Temple's bound for an excited level of He₂H⁴⁺ as a bent triatomic

Nuclei 1–3, of charges 2, 2, 1, are fixed in the xy plane with R₁₂ = 2.5, R₂₃ = 2.5 and an angle of 45° at 2, which the x axis bisects. An electron in ℝ³, at distances r₁, r₂, r₃ from them, has H = −½Δ − 2/r₁ − 2/r₂ − 1/r₃ in atomic units. We enclose the lowest level E that transforms like z under Cs, about the centroid, from a trial function's mean ⟨H⟩ and variance σ².

Bounds are rounded outwards (lower ones down, upper ones up), and gaps come from the printed numbers. Each basis's ⟨H⟩ and Eckart's numerator are rounded up, and ρ and Eckart's denominator down.

The point group is Cs, and no two sites are equivalent. The distances, which the sums use unrounded, are
site | to 1 | to 2 | to 3 | others' charge/distance, summed
1 | 0 | 2.5 | 1.91 | 1.32
2 | 2.5 | 0 | 2.5 | 1.20
3 | 1.91 | 2.5 | 0 | 1.85

All trial functions below have E's symmetry. If ρ is at most the next level of that symmetry, then ⟨(H−E)(H−ρ)⟩ ≥ 0, so E ≥ ⟨H⟩ − σ²/(ρ − ⟨H⟩) once ⟨H⟩ < ρ. Birman–Schwinger with N Sturmian shells on each of the 3 sites and a bounded tail certifies these floors under the first three such levels:
N | lowest | second | third | time
2 | −2.09 | −1.94 | −1.65 | 10 ms
4 | −1.75 | −1.35 | −1.15 | 10 ms
6 | −1.73 | −1.30 | −1.13 | 20 ms
8 | −1.73 | −1.29 | −1.13 | 50 ms
12 | −1.73 | −1.29 | −1.13 | 0.8 s
14 | −1.725 | −1.284 | −1.127 | 2.6 s
So take ρ = −1.29.

Now give each site Gaussians with exponents 0.015×2.5ʲ, j = 0–16 for p, 0–7 for d and 2–5 for f, and keep their combinations of that symmetry; the interval integrals take 1.5 s. Temple uses the Ritz vector, and Lehmann's bound is Temple's maximized over the basis, which grows in j or in angular momentum, whichever gives the smaller σ². The split is the percentage of σ² within 0.1 of a site, from 0.1 to 1, and beyond 1 (uncertified).
basis | size | ⟨H⟩ | σ² ≤ | split | Temple | Lehmann | its gap/(−E)
p, j≤4 | 15 | −1.671 | 0.119 | 1/48/51 | −1.99 | −1.94 | 16%
pd, j≤4 | 45 | −1.714 | 0.0657 | 1/77/22 | −1.87 | −1.85 | 7.9%
pd, j≤6 | 63 | −1.7223 | 0.0141 | 9/49/42 | −1.755 | −1.753 | 1.8%
pd, j≤8 | 75 | −1.7224 | 0.00731 | 5/15/80 | −1.740 | −1.738 | 0.90%
pdf, j≤8 | 111 | −1.72429 | 0.00117 | 38/20/42 | −1.7270 | −1.7269 | 0.15%
pdf, j≤11 | 120 | −1.72430 | 0.000615 | 3/17/80 | −1.7258 | −1.7256 | 0.075%
pdf, j≤16 | 135 | −1.72430 | 0.000609 | 2/18/80 | −1.7258 | −1.7255 | 0.070%
In the last row Temple's bound is 0.000609/0.434 ≈ 0.0014 under ⟨H⟩, and doesn't beat the Sturmian floor −1.725.

Leaving out some of the 135 functions moves the two unrounded bounds as follows:
left out | ⟨H⟩ rises by | Lehmann falls by
j>8 | 1.3×10⁻⁶ | 0.0014
exponents up to 0.0375 | 8.9×10⁻⁶ | 4.4×10⁻⁵
d | 0.032 | 0.073
f | 0.0018 | 0.010
those on {1} | 0.030 | 0.027
those on {2} | 0.028 | 0.018
those on {3} | 0.0027 | 0.011

The second level's floor from N = 2, −1.94, is under E itself and can't serve as ρ. With ρ = −1.35 from N = 4, Temple's last gap would be 0.0016 in place of 0.0014. Lehmann's method with two levels under ρ = −1.13 gives E ≥ −1.7252. Its floor for the second level of this symmetry, with the second Ritz value, puts that level in [−1.28384, −1.28317], which is [0.4404, 0.4419] above E. By Eckart's inequality, at most (⟨H⟩ − E)/(ρ − E) ≤ 0.00070/0.435 ≤ 0.0017 of the last Ritz vector's squared norm lies outside the true state. Altogether −1.725 ≤ E ≤ −1.7243.